Contact forces on a line: energy bounds for AAAAABB with masses 1 : 1

Particles on a continuous line, at zero total momentum, have H = Σpᵢ²/2mᵢ − Σgᵢⱼ δ(xᵢ − xⱼ), with ħ = 1, masses m_A = 1 and m_B = 1, and couplings g_AA = 1, g_AB = 4 and g_BB = 1. Like particles are bosons. Bound the bottom E of the spectrum of AAAAABB, and test its stability.

Bounds given as decimals are rounded outwards (lower ones down, upper ones up), and decimal values of ε down. Percentages come from the printed numbers.

Pairs. If the kinetic energy is shared out as Σaᵢⱼpᵢⱼ², with pᵢⱼ conjugate to xᵢ − xⱼ, each attractive pair contributes at least −g²/4a. With μ the reduced mass, the naive a = 1/(12μ) drops the pairs' overall motion, and Hall and Post's a = (mᵢ + mⱼ)/(2μΣm) does not. Their optimized version also mixes spectators' momenta into each pᵢⱼ (particles are numbered alphabetically). Percentages are gaps to the best upper bound, relative to its size.
The attractive pairs AA, AB and BB get a = (1/6, 1/6, 1/6) and E ≥ 10 × (−3/2) + 10 × (−24) − 3/2 = −513/2 (191%), or a = (2/7, 2/7, 2/7) and E ≥ 10 × (−7/8) + 10 × (−14) − 7/8 = −1197/8 (70%). With p₁₂ = (p₁ − p₂)/2, p₁₆ = (p₁ − p₆)/2 − (7/58)(p₂ + p₃ + p₄ + p₅) − (3/58)p₇ and p₆₇ = (p₆ − p₇)/2, the shares can be a = (0.12345, 0.44863, 0.098460), rounded down, and E ≥ −111.96 (27%).

Orderings. Cut space into the orderings of the particles, and split each contact's g into shares y and y′ for the two orderings that meet there. In one ordering, give the particles numbers u that step up by y from left to right. Completing the squares |∂ᵢΨ + 2mᵢuᵢΨ|², with Σmu shifted to 0, absorbs those shares and leaves the energy ε = −2[Σmu² − (Σmu)²/Σm], so E ≥ min ε. One choice is y = g/2. Another is Barta's, 2mᵢuᵢ = −∂ᵢ ln ψ for ψ = exp(−Σκᵢⱼ|xᵢ − xⱼ|) with κ = μg, and then ε is ψ's local energy. Mirror images are counted together.
Here κ = 1/2 (AA), 2 (AB) and 1/2 (BB).
ordering | ε for y = g/2 | 2mu from ψ | its ε
AAAAABB | −248/7 | −6, −5, −4, −3, −2, 19/2, 21/2 | −581/4
AAAABAB | −671/7 | −6, −5, −4, −3, 11/2, 2, 21/2 | −461/4
AAAABBA | −404/7 | −6, −5, −4, −3, 11/2, 13/2, 6 | −389/4
AAABAAB | −692/7 | −6, −5, −4, 3/2, 1, 2, 21/2 | −389/4
AAABABA | −1013/7 | −6, −5, −4, 3/2, 1, 13/2, 6 | −317/4
AAABBAA | −482/7 | −6, −5, −4, 3/2, 5/2, 5, 6 | −293/4
AABAAAB | −635/7 | −6, −5, −5/2, 0, 1, 2, 21/2 | −365/4
AABAABA | −920/7 | −6, −5, −5/2, 0, 1, 13/2, 6 | −293/4
AABABAA | −161 | −6, −5, −5/2, 0, 5/2, 5, 6 | −269/4
ABAAAAB | −500/7 | −6, −13/2, −1, 0, 1, 2, 21/2 | −389/4
ABAAABA | −107 | −6, −13/2, −1, 0, 1, 13/2, 6 | −317/4
BAAAAAB | −41 | −21/2, −2, −1, 0, 1, 2, 21/2 | −461/4
Halving is limited by AABABAA, where u = (0, 1/2, 5/2, 9/2, 13/2, 17/2, 9) and E ≥ −2[889/4 − (63/2)²/7] = −161 (82%). Barta's choice is limited by AAAAABB, and gives E ≥ −581/4 (65%).

Best shares. Maximizing min ε, with y + y′ ≥ g at each contact, is a convex problem, whose solution is rounded here. The last column compares its multipliers with the orderings' probabilities in the best one-term trial state, each rounded so that they add up to 1.
ordering | y | ε | probability
AAAAABB | 0.5, 0.5, 0.5, 0.5, 4.17, 0.5 | −89.19 | 0.066 / 0.049
AAAABAB | 0.5, 0.5, 0.5, 3.12, −0.17, 2.87 | −89.04 | 0.081 / 0.068
AAAABBA | 0.5, 0.5, 0.5, 3.49, 0.5, 1.13 | −89.30 | 0.099 / 0.098
AAABAAB | 0.5, 0.5, 2.17, 0.88, 0.5, 3.12 | −89.19 | 0.090 / 0.083
AAABABA | 0.5, 0.5, 2.44, 0.51, 2.06, 0.88 | −88.90 | 0.112 / 0.119
AAABBAA | 0.5, 0.5, 2.73, 0.5, 1.94, 0.5 | −89.15 | 0.115 / 0.129
AABAAAB | 0.5, 1.27, 1.83, 0.5, 0.5, 3.29 | −89.01 | 0.092 / 0.089
AABAABA | 0.5, 1.48, 1.56, 0.5, 2.32, 0.71 | −89.27 | 0.116 / 0.127
AABABAA | 0.5, 1.68, 1.27, 1.27, 1.68, 0.5 | −88.88 | 0.060 / 0.069
ABAAAAB | 0.41, 2.73, 0.5, 0.5, 0.5, 3.43 | −89.03 | 0.084 / 0.082
ABAAABA | 0.57, 2.52, 0.5, 0.5, 2.52, 0.57 | −89.04 | 0.054 / 0.059
BAAAAAB | 3.59, 0.5, 0.5, 0.5, 0.5, 3.59 | −89.28 | 0.031 / 0.028
So E ≥ −89.30, and with six decimals in y, E ≥ −89.11 (1.0%, 0.1 s).

Upper bounds. The state exp(−Σ c × gap between neighbours) is continuous if each rate c depends only on the two groups that the gap separates, and an ordering then has weight Π1/c, as does its mirror image.
Barta's ψ has c = 6 (A|AAAABB), 21/2 (B|AAAAAB), 11 (AA|AAABB), 25/2 (AB|AAAAB), 20 (BB|AAAAA), 15 (AAA|AABB), 27/2 (AAB|AAAB) and 18 (ABB|AAAA), and the weighted mean of its ε gives E ≤ −86.90. Rates (6.6, 9.5, 12, 13, 18, 15, 14, 17) give −87.66, and a sum of six such terms gives −88.23 (5.2 s).

Result. The same method bounds the fragments, whose energies are the break-up thresholds. For the whole cluster, −89.11 ≤ E ≤ −88.23. The thresholds obey E(AAAABB) ≥ −63.29, E(AAABB) + E(AA) ≥ −41.79, E(AAAAAB) ≥ −40.17 and E(AAAAB) + E(AB) ≥ −31.70, and the rest are no lower than the last, so AAAAABB is stable by at least 24.